Error bounds on the occupation of π₈ in the tetrathiafulvalene radical cation

The tetrathiafulvalene radical cation, C₆H₄S₄⁺, has the SMILES C1=CSC(=C2SC=CS2)S1 when neutral, whose order numbers its heavy atoms. It is held planar, with these (y, z) in Å and their images under y → −y and z → −z: C1 (0.67, −3.14), S3 (−1.43, −1.62), C4 (0, −0.70). Hydrogens lie on the outer bisectors, with C–H = 1.09 Å. Ĥ is the Coulomb Hamiltonian of 11 of its 13 valence π electrons (92 electrons in all are frozen) in 9 orbitals: π₂² π₃² π₄² π₅² π₆² π₇¹ of Hartree–Fock (ROHF) in 6-31G, and the 3 virtual π combinations closest to the STO-3G space. Its rounded integrals define a finite-basis problem, not the continuum one. Energies are in mEh, with totals counted from E(ROHF) = −1818.989 Eh. The spin-averaged Fock levels are π₂ −709, π₃ −595, π₄ −585, π₅ −572, π₆ −507, π₇ −306 (18% each on C4 and C5), π₈ 38 (38% each on C4 and C5), π₉ 81 and π₁₀ 82. Percentages are uncertified weights of orbitals on atoms and, below, of vectors in excitations i → a of the ROHF determinant (only the largest are listed).

ψ is the lowest of 1512 ²B₃u states (in D₂h), and A is the occupation of π₈, the number of electrons in that orbital. Operators are projected on these states. Enclose ⟨A⟩ in ψ from the means E, a and standard deviations σ, Δ of Ĥ, A in trial states φ: configuration interaction truncated by excitation rank. A sharp floor under the second level may be used. Bounds are rounded outwards. Widths are taken from the printed bounds; other table entries, intermediate steps and diagnostics use unrounded values.

As an exception, ratios quoted in the text come from the printed numbers. Bounds on sin θ are rounded up, and the worst-case cos θ down.

The one-electron matrix of A has the rounded eigenvalues 0 (×8), 1. Filling the unrounded ones from either end with 6 up spins and 5 down spins gives A₋ = 0 ≤ A ≤ A₊ = 2. The determinant is an eigenstate of A, with Δ = 0, and its σ² = 218² is 20% π₃ π₆ → π₉ π₁₀, 10% π₂ π₃ → π₉ π₁₀ and 5.9% π₃² → π₉². The second ²B₃u level (78% π₃ → π₇), rounded down, is β = 133. A verified Cholesky factorization of Ĥ − β plus a rank-one term proves that only ψ lies below it (this step needs the whole matrix, and is not timed below).

Write ψ = φ cos θ + χ sin θ, with χ ⊥ φ. Any admixture of levels above β adds to the spread of φ's energy, so (Temple, Eckart) tan θ ≤ σ/(β − E), which for CISD is 65.26/(133 + 59.2): at worst, sin θ = 0.322 and cos θ = 0.9467. If B ⪰ 0 has mean b in φ, Cauchy–Schwarz gives ⟨B⟩ ≥ ⟨ψ|B|φ⟩²/b ≥ (b cos θ − Δ sin θ)²/b for a positive bracket (Weinhold). Here a = 0.020 and Δ = 0.1772. For B = A the bracket is 0.020×0.9467 − 0.1772×0.322 = −0.038, which adds nothing to A₋. For B = 2 − A the bracket is 1.980×0.9467 − 0.1772×0.322 = 1.817, so ⟨A⟩ ≤ 2 − 1.817²/1.980 ≈ 0.34.

The same steps for each trial state, with the milliseconds taken to find it, give:
φ | dimension | ms | E | σ | a | Δ | sin θ ≤ | lower | upper
ROHF | 1 | <0.1 | 0.0 | 218 | 0.000 | 0 | 0.854 | A₋ | 1.46
CIS | 10 | 0.2 | −1.8 | 214 | 0.001 | 0.0362 | 0.847 | A₋ | 1.47
CISD | 105 | 0.8 | −59.2 | 65.3 | 0.020 | 0.177 | 0.322 | A₋ | 0.34
CISDT | 449 | 11 | −59.9 | 58.9 | 0.022 | 0.185 | 0.293 | A₋ | 0.30
CISDTQ | 1002 | 120 | −62.3 | 9.75 | 0.024 | 0.196 | 0.0499 | 0.008 | 0.049
CISDTQ5 | 1389 | 320 | −62.3 | 5.80 | 0.024 | 0.196 | 0.0297 | 0.014 | 0.038
CISDTQ56 | 1502 | 360 | −62.3 | 0.438 | 0.0245 | 0.196 | 0.00225 | 0.0236 | 0.0254

The width at CISDTQ56 is 7.3% of 0.0245, the distance from ROHF's 0 to the uncertified true 0.0245.

Diagonalization (uncertified) gives E₀ = −62.34 and ⟨A⟩ = 0.02450, and locates the slack. For some of the trial states, the table compares the bound on sin θ that an exact E₀ would allow with the true value, and then shows what the error χ is made of and how much it changes ⟨A⟩:
φ | E − E₀ | Eckart's √((E − E₀)/(β − E₀)) | true sin θ | χ | cosine of χ and (A − a)φ | linear term, sin 2θ ⟨χ, Aφ⟩ | ⟨A⟩ − a
CISD | 3.1 | 0.13 | 0.051 | 63% quadruples | 0.15 | 0.0027 | 0.0046
CISDT | 2.4 | 0.12 | 0.043 | 91% quadruples | 0.11 | 0.0017 | 0.0028
CISDTQ | 0.048 | 0.016 | 0.0050 | 71% 5-fold excitations | 0.066 | 0.00013 | 0.00016
CISDTQ5 | 0.015 | 0.0087 | 0.0026 | 97% 6-fold excitations | 0.035 | 3.5×10⁻⁵ | 4.5×10⁻⁵
CISDTQ56 | 7.0×10⁻⁵ | 0.00060 | 0.00016 | 99% 7-fold excitations | 0.0048 | 3.0×10⁻⁷ | 3.5×10⁻⁷

At CISDT, the bound on sin θ is 6.8 times the truth: it allows for an error only 195 above E₀, while the root-mean-square excitation is 1390. For CISDT, (A − a)φ is 94% doubles and χ mainly quadruples, and taking the two as parallel overstates the linear term 9.1-fold.

With CISDTQ56's sin θ ≤ 0.00225, other observables are bounded too:
observable | range | ROHF | a | Δ | lower | upper
quadrupole moment Θ_xx, ½Σq(3x² − r²) over all charges q, about the centre of nuclear charge (in ea₀²) | [−68.3, 26.9] | −26.224 | −26.244 | 8.20 | −26.282 | −26.207
number of promoted electrons, the total occupation of the orbitals that ROHF leaves empty | [0, 6] | 0 | 0.1497 | 0.525 | 0.1473 | 0.1521